Weighted clusters for the SU(3) Heisenberg model on the sodalite net

SU(3) spins, each with three colours, sit on the infinite sodalite net (the edges of packed truncated octahedra). Its 3D cell has six sites (A1 to A6), and A5(0,0,−1) is A5 shifted by (0,0,−1) cells. Each cell's twelve bonds are equivalent, with J = 1: A1–A2, A1–A3, A1–A4, A1–A5(0,0,−1), A2–A3(−1,0,0), A2–A5, A2–A6, A3–A4(0,−1,0), A3–A6(0,−1,−1), A4–A5(1,1,0), A4–A6, A5–A6(0,−1,0).
H = Σ J Pᵢⱼ counts each bond once. Pᵢⱼ swaps two sites' colours. Bound the ground-state energy per site, e.

Bounds are rounded outwards (lower ones down, upper ones up), and a tiny safety margin can shift even round values. Unless stated otherwise, gaps and percentages come from the printed numbers.

Let p be the mean of ⟨P⟩ over the bonds. Then e = 2p. The contents of Young diagrams with at most three rows show 4p ≥ −2 on a four-arm star (A1, A2, A3, A4, A5(0,0,−1)). Multiplying by 0.5 gives e ≥ −1.0000.

Any state bounds e from above. These repeat a unit along the given cell vectors, perhaps with commuting or disjoint gates on top, so that interval arithmetic can evaluate them on the infinite lattice.
optimized unit | repeated by | e ≤
six unentangled spins | (1,0,0) (0,1,0) (0,0,1) | 10⁻⁶
two 9-site clusters | (1,1,3) (1,0,0) (0,1,0) | −0.4545
one 10-site and one 8-site cluster joined by six 3-site gates | (1,1,−1) (1,0,1) (0,1,1) | −0.6051

For Anderson's cluster bound, spread one cell's total coupling, 12 for p, over the matching terms in a cluster, to make an operator W. Averaged over its symmetry copies, ⟨W⟩ = 6e in the ground state, so e ≥ λ/6 for its lowest eigenvalue λ. The weights can be tuned, and other terms added with weights that cancel over equivalent places, since neither changes that average. These are five of 26 clusters tried with tuned weights, each the best trade-off of bound and simplicity in its size range, except III, picked as a weaker contrast:
I, a square: A1, A2, A6, A4
II, a square with two of its eight neighbours: A1, A2, A6, A4, A3(0,1,0), A5(1,1,0)
III, a hexagon: A1, A2, A5, A6(0,−1,0), A4(0,−1,0), A3
IV, A1 with its four neighbours and four further sites: A1, A2, A4, A3, A5(0,0,−1), A6(0,−1,−1), A6, A3(0,1,0), A5(1,1,0)
V, a square with six of its eight neighbours and one further site: A1, A2, A6, A4, A3(0,1,0), A5(1,1,0), A2(1,1,0), A3, A5(0,1,0), A5(0,0,−1), A3(0,1,1)

The table has certified lower bounds on e, with the number of free weights in brackets. The gap is from a row's best bound to the best trial state's energy, relative to 1.2718, that state's depth below the infinite-temperature energy 2/3.
cluster | sites | bonds | equal weights | tuned weights | added pair terms | added three-site terms | gap | seconds
I | 4 | 4 | −1.0001 | none free | none free | none free | 31% | <0.1
II | 6 | 6 | −1.1872 | −1.0001 (2) | −1.0001 (4) | −1.0001 (8) | 31% | 0.2
III | 6 | 6 | −1.5352 | none free | none free | none free | 73% | <0.1
IV | 9 | 10 | −1.0544 | −0.9369 (6) | −0.8862 (16) | −0.8646 (48) | 20% | 3
V | 11 | 12 | −0.9706 | −0.8920 (4) | −0.8642 (12) | not run | 20% | 9
On V, tuned weights close 22% of the gap from −0.9706 and added pair terms 7.6%. The 4 sites of I beat the 6 of III by 0.5351.

Number the sites of V from 1 to 11. Each row's terms share its weight evenly.
for | terms | equal weight | mean in a ground state of that W | tuned weight
p | 1–2, 2–3 | 2 | −0.246 | 1.64
p | 1–4, 3–4 | 2 | −0.109 | 3.68
p | 1–8, 1–10, 3–9, 3–11 | 4 | −0.799 | 3.13
p | 4–5, 4–6 | 2 | −0.459 | 2.61
p | 5–7, 6–7 | 2 | −0.499 | 0.94
Equal weights let p be −0.799 on 1–8 but −0.109 on the equivalent 1–4. Tuning gives these two terms the weights 0.78 and 1.8, and both means become −0.446 in a mixture of the tuned W's lowest states. For the Young diagrams [5,3,3], [6,3,2], [4,4,3], [5,4,2], [7,3,1], W's lowest levels are −5.3535, −5.3516, −5.3312, −5.2907, −4.6316, and no other sector goes below the least of them. With these rounded weights, interval Cholesky factorization proves W ≥ −5.3535, so e ≥ −0.8923. The table's −0.8920 comes from a separate certificate, with the weights tuned to seven decimals.

That optimum still tells apart operators that the lattice makes equivalent. Added terms equalize the sets (a), (b) and (c) in turn.
set | added terms | mean just before its turn | weight
(a) | P on 1–5, 1–6, 3–5, 3–6 | 0.103 | −0.406
(a) | P on 2–8, 2–9, 2–10, 2–11 | −0.180 | −0.414
(a) | P on 4–8, 4–9, 4–10, 4–11 | 0.216 | 0.82
(b) | P on 1–3 | 0.577 | 0.077
(b) | P on 2–4 | 0.620 | 0.172
(b) | P on 4–7 | 0.549 | −0.197
(b) | P on 5–6 | 0.537 | −0.036
(b) | P on 8–10, 9–11 | 0.583 | −0.016
(c) | P on 1–7, 3–7 | 0.271 | −0.183
(c) | P on 1–9, 1–11, 3–8, 3–10 | 0.312 | 0.098
(c) | P on 2–5, 2–6 | 0.321 | 0.085
The five earlier weights are now 1.989, 3.947, 2.105, 3.136, 0.823. With this rounding, W ≥ −5.1849, so e ≥ −0.8642, a gain of 0.0281. With unrounded weights, the three steps bring 95%, 2% and 3% of the gain.

So −0.8642 ≤ e ≤ −0.6051, which is 0.6051 to 0.8642 below the unentangled state's 0.